Two protons and five neutrons in the 0f7/2 shell with a delta force: bounds on the lowest I = 3/2, T = 3/2 level

Two protons and five neutrons occupy one j = 7/2 orbit, a finite basis of 16 states, as in the simplest model of ⁴⁷Ti on a ⁴⁰Ca core. In MeV,
H = −2 n₀ − 0.52 n₁ − 0.48 n₂ − 0.25 n₃ − 0.23 n₄ − 0.23 n₅ − 0.12 n₆ − 0.41 n₇,
where n_J counts the pairs of angular momentum J = 0, …, 7 (isospin 1 for even J, 0 for odd). The pair energies are those of an attractive contact force whose spin-triplet strength is 0.5 times its singlet strength, scaled and rounded. Bound E, the lowest of the nine levels with total spin I = 3/2 and isospin T = 3/2.

Bounds are rounded outwards (lower ones down, upper ones up), and the certificate's collected terms down. Gaps and percentages come from the printed numbers.

⟨H⟩ depends only on the mean n_J ≥ 0, so minimizing it under any conditions that every state obeys bounds E from below. There are 7·6/2 = 21 pairs, so E ≥ 21·(−2) = −42. Written as a sum over pairs, T² fixes Y = n₀ + n₂ + n₄ + n₆ at T(T + 1)/2 + 3·7·5/8 = 15. Likewise I² fixes X = 2 n₁ + 6 n₂ + 12 n₃ + 20 n₄ + 30 n₅ + 42 n₆ + 56 n₇ at I(I + 1) + 7·5·j(j + 1) = 15/4 + 2205/4 = 555. These sum rules give −22.66, at n₀ = 137/14, n₆ = 73/14 and n₇ = 6.

The square of the rank-k multipole operator (k = 2, …, 7) can't be negative. Recoupled into pairs, it is G_k = 7 + 2 Σ R_k(J) n_J ≥ 0, with R_k(J) = −8(−1)^J{7/2 7/2 J; 7/2 7/2 k} (a 6j symbol). The isovector one (k ≥ 1) is G′_k = 21 + 2 (Σ_(J even) − 3 Σ_(J odd)) R_k(J) n_J ≥ 0. The SO(5) quasi-spin Casimir gives n₀ = [(7 − v)(15 − v)/4 + t(t + 1) − 15/4]/8 at seniority v and reduced isospin t. State counting allows (v, t) = (3, 3/2), (3, 1/2), (5, 3/2) and (5, 1/2), with n₀ = 3/2, 9/8, 5/8 and 1/4, so 1/4 ≤ n₀ ≤ 3/2.

Of these 15 inequalities the minimum violates seven. Each step imposes the violated one that raises the bound most. Only the closest runners-up are named, and bounds come from the unrounded minima.
1. Imposing n₀ ≤ 3/2 gives E ≥ −10.56, at n₀ = 3/2, n₂ = 29/3, n₆ = 23/6 and n₇ = 6. In its place, G₇ (which was −13) would give −15.61, G₅ (which was −14) would give −16.55 and G₃ (which was −15) would give −17.08.
2. G₇ = 7 − (12870 n₀ − 10010 n₁ + 6006 n₂ − 2730 n₃ + 910 n₄ − 210 n₅ + 30 n₆ − 2 n₇)/6435 is −5.04 there. Imposing G₇ ≥ 0 gives E ≥ −9.83, at n₀ = 3/2, n₁ ≈ 1.71, n₂ ≈ 7.10, n₆ ≈ 6.40 and n₇ ≈ 4.29. In its place, G′₁ (which was −23) would give −9.84.
3. G₃ = 7 − (462 n₀ + 286 n₁ + 22 n₂ − 186 n₃ − 202 n₄ + 6 n₅ + 238 n₆ − 98 n₇)/231 is −3.6 there. Imposing G₃ ≥ 0 gives E ≥ −9.74, at n₀ = 3/2, n₁ = 17/12, n₂ = 455/72, n₄ = 2, n₆ = 373/72 and n₇ = 55/12.
4. G′₁ = 21 − (126 n₀ − 354 n₁ + 102 n₂ − 234 n₃ + 46 n₄ − 18 n₅ − 42 n₆ + 294 n₇)/63 is −11/3 there. Imposing G′₁ ≥ 0 gives E ≥ −9.55, at n₀ = 3/2, n₁ ≈ 1.684, n₂ ≈ 5.543, n₄ = 251/96, n₆ ≈ 5.343 and n₇ ≈ 4.316.
Now all 15 hold, and G₇ is no longer tight. For a certificate, subtract the conditions with rounded multipliers, collect terms, and give all 21 pairs the lowest coefficient:
H ≥ H − 1.29 (3/2 − n₀) − 0.0825 G₃ − 0.0498 G′₁ − 0.27 (Y − 15) − 0.00898 (X − 555)
≥ 5.4756 − 0.7154 n₀ − 0.7157 n₁ − 0.7154 n₂ − 0.6092 n₃ − 0.7154 n₄ − 0.5115 n₅ − 0.7154 n₆ − 0.7155 n₇
≥ 5.4756 − 21·0.7157 ≥ −9.56. The unrounded certificate, which isn't printed, proves the stronger −9.55.
Leaving out one group at a time, the linear program falls to −11.18 without seniority, to −9.84 without the odd-rank G_k and to −9.74 without the G′_k, and can spare the even-rank G_k.

Trial states in this sector bound E from above. One of greatest G₂, with n_J ≈ 0.86, 0.80, 4.57, 1.44, 4.01, 0.60, 5.56, 3.16, gives E ≤ −7.71. The best I = 3/2, T = 3/2 vector in 128 determinants (90 ms), with n_J ≈ 1.45, 0.65, 2.90, 1.10, 5.67, 1.43, 4.97, 2.82, gives E ≤ −8.30. The best vector's excess of 1.26 MeV over −9.56 comes from the certificate's terms (multiplier times value in the unrounded state), led by 0.0825·4.89 for G₃ (32%), 0.0498·7.55 for G′₁ (30%), 0.2042·1.43 for n₅ (23%), 0.1065·1.10 for n₃ (9%) and 1.29·0.0453 for (3/2 − n₀) (5%). The other 1% is rounding and smaller terms.

For O of the form a†a†a† (T1) or a†a†a (T2), the three-body terms of O†O + OO† ≥ 0 cancel, which leaves 37 matrix conditions on the n_J, of size ≤ 8. Step 4 violates 17, above all T2 at rank 9/2 and isospin 1/2. That one implies −9 n₀ + 77 n₁ − 31 n₂ + 163 n₃ − 4 n₄ + 69 n₅ + 23 n₆ − 57 n₇ ≥ 0, where step 4 has −189, and this cut alone gives −9.26. With all 37, a minimum (uncertified) has n_J ≈ 1.50, 1.12, 4.57, 0.89, 3.26, 0.47, 5.67, 3.53.
conditions | E ≥ | gap | time
sum rules | −22.66 | 718% | <1 ms
linear program | −9.55 | 63% | 2 ms
+ T1 | −9.19 | 45% | 30 ms
+ T2 | −8.99 | 35% | 70 ms
Gaps to the upper bound are shares of the 2.00 MeV of binding below −6.30, the mean energy of all T = 3/2 states. So −8.99 ≤ E ≤ −8.30 MeV, with the lower bound from the T2 row, whose own certificate isn't printed.

For 7 nucleons and I = 3/2, each isospin has its own value of Y, and so its own two lower bounds and upper bound:
T | levels | linear program | + T1, T2 | E ≤
1/2 | 11 | −10.41 | −9.89 | −9.18
3/2 | 9 | −9.55 | −8.99 | −8.30
5/2 | 2 | −7.92 | −7.42 | −6.70
This proves that T = 1/2 lies lowest, by at least 0.19 MeV.